He⁺ in an anisotropic trap, odd in z: a short moment bootstrap, with its complete proof

An electron moves at distance r from a charge 2 fixed at the origin, and at distance ρ from the z axis. A harmonic trap centred on the origin has frequency 0.6 along z and 2 across. E is the lowest level with angular momentum 0 about the z axis that is odd in z. In atomic units
  H = −∇²/2 + V, with V = −2/r + 2ρ² + 9z²/50.
A large variational calculation gives a computed E, which guides the searches but is not used in the proofs. The task is to bound E from both sides without a basis set, by a proof that can be checked by hand.

The configurations are 0 ≤ ρ ≤ r, and V = −2/r + 9r²/50 + 91ρ²/50. The lowest state is unique and has no nodes beyond those that its symmetry forces, so it is χ times a function of r and ρ, where χ = z. As ∇²χ = 0, ∇²(χf) = χΔf, where Δf = ∇²f + 2∇χ·∇f/χ. Then
  |∇r|² = 1, |∇ρ|² = 1, ∇r·∇ρ = ρ/r, Δr = 4/r, Δρ = 1/ρ.

Let ψ be the lowest state, ⟨X⟩ the mean of X with weight |ψ|², and g = ∇ ln(ψ/χ). For any function f, ⟨f(H − E)⟩ = 0, which after integrating by parts reads
  ⟨f|g|²/2 + f(V − E) − Δf/4⟩ = 0.
For any vector field Y, integrating by parts gives
  ⟨Y·g + div Y/2⟩ = 0,
where div includes the weight |χ|², so that div(h∇v) = ∇h·∇v + hΔv. Here Y and ∇f must stay bounded near the charges, have no jumps, and grow at most like a power, so that no boundary term is left. The bootstrap keeps a few of these identities, forgets that they come from a wave function, and allows any probability distribution of the configuration and of g that satisfies them. The bound is the lowest energy of any allowed distribution. An identity that this distribution already satisfies can't improve it alone. One that it violates may not either, if other distributions tie with it. To prove a bound, add the identities with multipliers, so that f and Y become sums, and κ multiplies the virial theorem, ⟨|g|²/2 − V′/2⟩ = 0, where V′ is the derivative of V with respect to a dilation, which multiplies each term by its degree in length. Completing the square in g gives
  ⟨f(V − E) − κV′/2 − Δf/4 + div Y/2 − |Y|²/(2(f + κ))⟩ ≤ 0, provided that f ≥ 0 and f + κ ≥ 0.
So if the function in these brackets is nowhere negative with E₀ in place of E, then (E − E₀)⟨f⟩ ≥ 0, and E ≥ E₀. “Proved” means that this was verified rigorously for all configurations by Bernstein subdivision. Proved bounds are rounded outwards. Limits are for ε → 0⁺, and a vanishing probability can still add to a mean that is large there. The distributions are rounded, so they meet even the kept identities only to within about 3% of their terms.

Each round scans a list of 11 simple identities for single additions, taking each f with its matching Y. It also looks for groups, by adding all the identities up to some degree and, if they gain, dropping the least useful in turn. It sets aside additions that gain too little, are numerically doubtful, or would bring more than 6 new identities or 11 in all. Of the rest it keeps the one with the largest estimate of ln(old gap/new gap)/(n + 1), even if another has a better bound. Here n is the number of identities added, and the gap is to the computed E. Any other additions shown are picked afterwards, and only if their bounds are worse and don't nearly tie. The tests on the distributions also come afterwards, and play no part in the choice.

Start with (1) and (2):
  (1) f = 1: ⟨|g|²⟩/2 − 2⟨1/r⟩ + 9⟨r²⟩/50 + 91⟨ρ²⟩/50 − E = 0.
  (2) Y = ∇r: ⟨∇r·g⟩ + 2⟨1/r⟩ = 0.
With f = 1 and Y = 1.5∇r, E ≥ −0.06 is proved.
The allowed distribution with the lowest energy is about this one (computed), which no wave function has:
  probability 1 at r = 1.37, ρ = 0 (along the axis), with g = −1.5∇r

Round 1. Some of the candidate identities, tested on this distribution with E = −0.06:
  (3) The virial theorem, from ⟨[H, G]⟩ = 0 for the generator G of dilations: ⟨|g|²⟩/2 − ⟨1/r⟩ − 9⟨r²⟩/50 − 91⟨ρ²⟩/50 = 0.
    Here the left side is 1.13 − 0.73 − 0.34 + 0 ≈ 0.06.
  (4) f = r: ⟨r|g|²⟩/2 − ⟨1/r⟩ − 2 + 9⟨r³⟩/50 + 91⟨rρ²⟩/50 − E⟨r⟩ = 0.
    Here the left side is 1.54 − 0.73 − 2.00 + 0.46 + 0 + 0.08 ≈ −0.65.
  (5) Y = r∇r: ⟨r∇r·g⟩ + 5/2 = 0.
    Here the left side is −2.06 + 2.50 ≈ 0.44.
  (6) Y = ρ∇ρ: ⟨ρ∇ρ·g⟩ + 1 = 0.
    Here the left side is 0 + 1.00 ≈ 1.00.
Adding identities to those kept so far would give (computed):
  (3): no gain (meaning under about 1% of what is left to gain)
  (4) and (5): E ≥ 0.12
  (6): E ≥ 0.90
Keep (6). With f = 1 and Y = 1.5∇r + 0.96ρ∇ρ, E ≥ 0.89 is proved.
The allowed distribution with the lowest energy is about this one (computed), which no wave function has:
  probability 0.5 at r = 0.86, ρ = 0.86 (perpendicular to the axis), with g = −1.5∇r − 0.826∇ρ
  probability 0.5 at r = 1.38, ρ = 0 (along the axis), with g = −1.5∇r

Round 2. Some of the candidate identities, tested on this distribution with E = 0.89:
  (5) as above.
    Here the left side is −2.04 + 2.50 ≈ 0.46.
  (3) as above.
    Here the left side is 1.92 − 0.94 − 0.24 − 0.67 ≈ 0.07.
Adding identities to those kept so far would give (computed):
  (5): E ≥ 1.05
  (3): no gain
Keep (5). With f = 1 and Y = (1.05 + 0.4r)∇r + ρ∇ρ, E ≥ 1.05 is proved.
The allowed distribution with the lowest energy is about this one (computed), which no wave function has:
  probability 0.63 at r = 0.76, ρ = 0.76 (perpendicular to the axis), with g = −1.35∇r − 0.76∇ρ
  probability 0.37 at r = 2.16, ρ = 0 (along the axis), with g = −1.91∇r

Round 3. Some of the candidate identities, tested on this distribution with E = 1.05:
  (7) f = ρ²: ⟨ρ²|g|²⟩/2 − 1 − 2⟨ρ²/r⟩ + 9⟨r²ρ²⟩/50 + 91⟨ρ⁴⟩/50 − E⟨ρ²⟩ = 0.
    Here the left side is 0.81 − 1.00 − 0.96 + 0.04 + 0.38 − 0.38 ≈ −1.11.
  (8) Y = ρ²∇r: ⟨ρ²∇r·g⟩ + 3⟨ρ²/r⟩ = 0.
    Here the left side is −0.77 + 1.44 ≈ 0.67.
  (4) as above.
    Here the left side is 2.52 − 1.00 − 2.00 + 0.72 + 0.50 − 1.34 ≈ −0.60.
  (3) as above.
    Here the left side is 2.08 − 1.00 − 0.38 − 0.66 ≈ 0.04.
Adding identities to those kept so far would give (computed):
  (7) and (8): E ≥ 1.188
  (4): no gain
  (3): no gain
Keep (7) and (8). Leaving one of them out would give, for example (computed):
  (7) alone: no gain
With none left out, the optimum is near f = 1 + 0.154ρ² and Y = (1 + 0.334r + 0.618ρ²)∇r + 1.23ρ∇ρ.
The search goes on, and adds identities in three more rounds. A short proof is then sought for each round in turn, from the last back, and this is the latest round that gives one. The best bound proved along the way, by Bernstein subdivision, is E ≥ 1.2442, with f = 1 + 0.5r + 0.029ρ², Y = (1.3435 + 0.8945r + 0.23r² + 0.145ρ²)∇r + (0.689ρ + 0.847rρ)∇ρ and κ = 0.16.

No short proof is found for E₀ = 1.18 or 1.16, so settle for E₀ = 1.14. Try larger and larger scales for the multipliers, rounding them to whole numbers one at a time and optimizing the rest again. The shortest proof found has f = 13 + 2ρ² and Y = (13 + 4r + 8ρ²)∇r + 16ρ∇ρ. Then
  Δf = 8
  div Y = 52/r + 52 + 48ρ²/r
  |Y|² = (13 + 4r + 8ρ²)² + 32ρ²(13 + 4r + 8ρ²)/r + 256ρ²
  U = f(V − E₀) − Δf/4 + div Y/2 = 9.18 + 20ρ²/r + 2.34r² + 21.38ρ² + 0.36r²ρ² + 3.64ρ⁴
No term of f is negative, so it remains to show that 2fU ≥ |Y|². Multiply by D = 25r, which is positive:
  2DU = 459r + 1000ρ² + 117r³ + 1069rρ² + 18r³ρ² + 182rρ⁴
  D|Y|² = 4225r + 2600r² + 10400ρ² + 400r³ + 14800rρ² + 1600r²ρ² + 6400ρ⁴ + 1600rρ⁴
  N = D(2fU − |Y|²) = 1742r − 2600r² + 2600ρ² + 1121r³ + 15rρ² − 1600r²ρ² − 4400ρ⁴ + 468r³ρ² + 2904rρ⁴ + 36r³ρ⁴ + 364rρ⁶
Put ρ = rv, with r ≥ 0 and 0 ≤ v ≤ 1. Then
  N = 1742r − 2600r² + 1121r³ + 2600r²v² + 15r³v² − 1600r⁴v² + 468r⁵v² − 4400r⁴v⁴ + 2904r⁵v⁴ + 36r⁷v⁴ + 364r⁷v⁶
Rounding each coefficient down gives N ≥ Q, where
  Q = rQ₁
  Q₁ = 1700 − 2600r + 1100r² + 2600rv² + 15r²v² − 1600r³v² + 460r⁴v² − 4400r³v⁴ + 2900r⁴v⁴ + 36r⁶v⁴ + 360r⁶v⁶
    = 2600r²v⁴(1 − r)² + 100(1 − v²)(4 − 3r)² + rv²(113r + 200v²)(3 − 2r)² + 30v⁴(3 − 2r²)² + 3v⁶(1 − r²)²(211 + 100r²) + (4 − 5rv²)²(49r² + 360v²)/8 + 100(1 − r)²(1 − v²) + (1 − v²)(2r² + 903v² + 633v⁴ + 7r⁴v² + 159r²v⁴ + 33r⁴v⁴) + 77v² + r³v² + r⁴v² + r²v⁴ + 7r⁴v⁴/8 + 36r⁶v⁴ + 60r⁶v⁶
In the final forms, every term is a product of squares and of factors that are nonnegative in the allowed ranges, so N ≥ 0 everywhere, and E ≥ 1.14.

For an upper bound, try ψ = χP exp(−S), with S = αr and P a polynomial. With the parameters optimized (computed), a constant polynomial gives 1.626. Add up to three more terms, one at a time, for as long as each closes at least 5% of the gap to the computed E and leaves the working short.
For the first of them, eight candidates are tried. The best, and a few of those that do clearly worse, would give:
  r⁴: 1.571
  r³: 1.488
  r: 1.490
  r² − ρ²: 1.407
Keep r² − ρ².
The other seven are tried for the next term, and are listed in the same way:
  ρ⁴: 1.396
  r: 1.338
  r²: 1.362
Keep r.
The other six are tried for the next term, and are listed in the same way:
  r³: 1.293
  r²: 1.297
  r⁴: 1.301
  rρ²: 1.291
Keep rρ².

Take S = 14r/5 and P = 1 + 2(r² − ρ²) + 4r − rρ². By the variational principle E ≤ ⟨WP² + |∇P|²/2⟩/⟨P²⟩, where ⟨X⟩ is now the mean of X with weight |χ|² exp(−2S). Here
  W = V + ΔS/2 − |∇S|²/2 = 18/(5r) − 98/25 + 9r²/50 + 91ρ²/50
  P² = 1 + 8r + 20r² − 4ρ² + 16r³ − 18rρ² + 4r⁴ − 16r²ρ² + 4ρ⁴ − 4r³ρ² + 4rρ⁴ + r²ρ⁴
  |∇P|²/2 = 8 + 16r − 16ρ²/r + 8r² − 20ρ² − 4rρ² + 4ρ⁴/r + 2r²ρ² + 5ρ⁴/2
Averaged over directions with weight |χ|², ρ² → 2r²/5, ρ⁴ → 8r⁴/35 and ρ⁶ → 16r⁶/105. The radial integral has the weight r⁴, with r from 0 to ∞. Every integrand is then a polynomial times an exponential, and ∫rⁿ exp(−kr) = n!/kⁿ⁺¹.
With the exact means, ⟨P²⟩ ≈ 32.968 and ⟨WP² + |∇P|²/2⟩ ≈ 42.622, which proves E ≤ 1.293.

Together, 1.14 ≤ E ≤ 1.293, a window of 0.153.